Heat-bath dynamics of the paths of a 4-state Markov chain

A doubly infinite sequence of the letters a, b, c, d is a stationary Markov chain, whose transition matrix is [[3,1,1,1], [4,0,1,1], [1,1,3,1], [0,3,3,0]]/6. At rate 1 each site is redrawn given all the others. Bound the generator's gap Δ in equilibrium.

All bounds are rounded outwards (lower ones down, upper ones up). The percentage width comes from the printed bounds.

Minus the generator is H = Σhᵢ, with projectors hᵢ = 1 − (conditional average over site i). In each context, with a dot for that site, the odds of a:b:c:d are
9:4:1:0 in a·a
3:0:1:3 in a·b
3:1:3:3 in a·c
3:1:1:0 in a·d
12:0:1:0 in b·a
4:0:1:3 in b·b
4:0:3:3 in b·c
4:0:1:0 in b·d
3:4:3:0 in c·a
1:0:3:3 in c·b
1:1:9:3 in c·c
1:1:3:0 in c·d
0:4:1:0 in d·a
0:1:3:0 in d·c
0:1:1:0 in d·d
Elsewhere its value is forced.
The moves connect all fillings of 2 or more sites, so only constants are invariant.

Path coupling gives Δ ≥ κ if a one-site difference between two copies always heals faster, by κ, than it spreads. The same update rule extends to forbidden configurations, so the copies may pass through those. The difference heals at rate 1, and spreads at the total variation by which it shifts a neighbour's law. When the site beyond is a, b, c, d, that is:
difference | left | right | worst total
a/b | 1/2, 11/26, 39/70, 4/5 | 2/7, 1/14, 1/10, 1/5 | 38/35
a/c | 37/70, 34/65, 39/70, 11/20 | 12/35, 2/7, 12/35, 2/5 | 67/70
a/d | 9/70, 8/65, 3/10, 3/10 | 9/14, 6/7, 3/5, 3/5 | 81/70
b/c | 9/35, 7/40, 2/7, 1/4 | 81/130, 5/14, 29/70, 3/5 | 827/910
b/d | 3/7, 3/8, 3/7, 1/2 | 12/13, 7/8, 7/10, 4/5 | 37/26
c/d | 2/5, 2/5, 9/35, 1/4 | 2/5, 4/7, 2/7, 3/10 | 34/35
So κ = 1 − 37/26 = −11/26, which fails.

H² is H plus anticommutators, and only nearby ones can be negative. They obey {hᵢ,hⱼ} ≥ −c(hᵢ + hⱼ), with c the largest canonical correlation below 1 between the two sites, given the rest. The leading cases, one for each nonzero value:
context | joint weights | c²
a··a | [[27,12,3,0], [12,0,1,0], [3,4,3,0], [0,12,3,0]] | 8575x² − 3430x + 99 = 0, x = 0.369
a··b | [[9,0,3,9], [4,0,1,3], [1,0,3,3], [0,0,3,0]] | 137200x² − 45325x + 828 = 0, x = 0.311
a··d | [[9,3,3,0], [4,0,1,0], [1,1,3,0], [0,3,3,0]] | 3500x² − 1285x + 48 = 0, x = 0.325
b··a | [[36,16,4,0], [0,0,0,0], [3,4,3,0], [0,12,3,0]] | 11375x² − 3275x + 81 = 0, x = 0.261
b··b | [[12,0,4,12], [0,0,0,0], [1,0,3,3], [0,0,3,0]] | 15925x² − 5110x + 72 = 0, x = 0.306
c··a | [[9,4,1,0], [12,0,1,0], [9,12,9,0], [0,12,3,0]] | 557375x² − 252770x + 9117 = 0, x = 0.414
c··b | [[3,0,1,3], [4,0,1,3], [3,0,9,9], [0,0,3,0]] | 137200x² − 40915x + 1332 = 0, x = 0.261
c··d | [[3,1,1,0], [4,0,1,0], [3,3,9,0], [0,3,3,0]] | 24500x² − 10045x + 456 = 0, x = 0.358
d··a | [[0,0,0,0], [12,0,1,0], [3,4,3,0], [0,0,0,0]] | 0.443
d··d | [[0,0,0,0], [4,0,1,0], [1,1,3,0], [0,0,0,0]] | 19/50
So c ≤ 0.666: H² ≥ (1 − 2c)H has coefficient −0.332 and fails.

The transfer matrix on a, b, c, d is [[3,1,1,1], [4,0,1,1], [1,1,3,1], [0,3,3,0]]/6. From (6x + 1)²(3x − 1)(x − 1) = 0 its top eigenvalue is 1, with left vector (69, 36, 63, 28) and right (1, 1, 1, 1). So P(aa) = 69/392, P(ab) = 23/392, P(ac) = 23/392, P(ad) = 23/392, P(ba) = 6/49, P(bc) = 3/98, P(bd) = 3/98, P(ca) = 3/56, P(cb) = 3/56, P(cc) = 9/56, P(cd) = 3/56, P(db) = 1/14, P(dc) = 1/14.

Upper bounds. A test function Σₓe^(ikx)uₓ gives Δ ≤ f/S, its Dirichlet form over its variance, per site. Below, [w] is 1 where the string w occurs and 0 elsewhere. For u = [a] at k = 0, f sums probability × rate × |change|² over one direction of each move that contributes: a(b→a)a 23/588 × 9/14 × 1; a(b→a)c 23/2352 × 3/10 × 1; a(b→a)d 23/2352 × 3/5 × 1; a(c→a)a 23/2352 × 9/14 × 1; a(c→a)b 23/2352 × 3/7 × 1; a(c→a)c 23/784 × 3/10 × 1; a(c→a)d 23/2352 × 3/5 × 1; a(d→a)b 23/784 × 3/7 × 1; a(d→a)c 23/784 × 3/10 × 1; b(c→a)a 1/196 × 12/13 × 1; b(c→a)b 1/196 × 1/2 × 1; b(c→a)c 3/196 × 2/5 × 1; b(c→a)d 1/196 × 4/5 × 1; b(d→a)b 3/196 × 1/2 × 1; b(d→a)c 3/196 × 2/5 × 1; c(b→a)a 1/28 × 3/10 × 1; c(b→a)c 1/112 × 1/14 × 1; c(b→a)d 1/112 × 1/5 × 1; c(c→a)a 3/112 × 3/10 × 1; c(c→a)b 3/112 × 1/7 × 1; c(c→a)c 9/112 × 1/14 × 1; c(c→a)d 3/112 × 1/5 × 1; c(d→a)b 3/112 × 1/7 × 1; c(d→a)c 3/112 × 1/14 × 1. S is the Fourier sum of the covariances at all distances, and both come from unrounded values. The best few distinct bounds from each length of string, with k the best multiple of π/2 or π/3 for each u:
u | mean | covariance at distance 0, 1, … | k | S | f | Δ ≤
[a] | 69/196 | 0.228, 0.0521, 0.0130 | 0 | 0.3762 | 0.1535 | 0.409
[c] | 9/28 | 171/784, 45/784, 17/784 | 0 | 1089/2744 | 0.1677 | 0.423
[a] − [c] | 3/98 | 6459/9604, 2147/9604, 0.0739 | 0 | 1.34 | 0.452 | 0.338
[b] − [d] | 2/49 | 780/2401, −249/2401, 184/7203 | π | 732/1225 | 0.2095 | 0.351
[aa] | 69/392 | 0.145, 0.0570, 0.0130 | 0 | 0.2961 | 0.1982 | 0.670
[ba] | 6/49 | 258/2401, −36/2401, −10/7203 | π | 162/1225 | 0.0901 | 0.682
Optimizing u on 2, 3, 4, 5 sites (9, 30, 99, 327 parameters, 0.5 s) gives Δ ≤ 0.3201, 0.31797, 0.31785, 0.31784 at k = 0.

Lower bounds. Let εₘ be the least nonzero level of m consecutive terms with the worst fixed boundary. Terms more than 1 apart commute, so their products are ≥ 0, and ‖h‖ ≤ 1. Squaring the block and adding its translates, as Knabe did, then gives Δ ≥ (mεₘ − 1)/(m − 1). Gosset and Mozgunov's weights j(m + 1 − j) on the terms give (25/21)(ε₄ − 1/5) at m = 4. A semidefinite program also finds a γ for which H² − γH splits into positive m-term pieces and positive distant products, so Δ ≥ γ.
m | largest matrix | εₘ ≥ | that boundary | Knabe | Gosset–Mozgunov | unknowns in the program | γ | seconds
2 | 13 | 0.3346 | d…a | none | none | 41 | 0.196 | 0.1
3 | 43 | 0.3254 | c…a | none | 0.0352 | 604 | 0.3090 | 0.5
4 | 142 | 0.3187 | c…a | 0.0916 | 0.141 | 7122 | 0.31758 | 75

So 0.31758 ≤ Δ ≤ 0.31784, a width of 0.082% of the upper bound.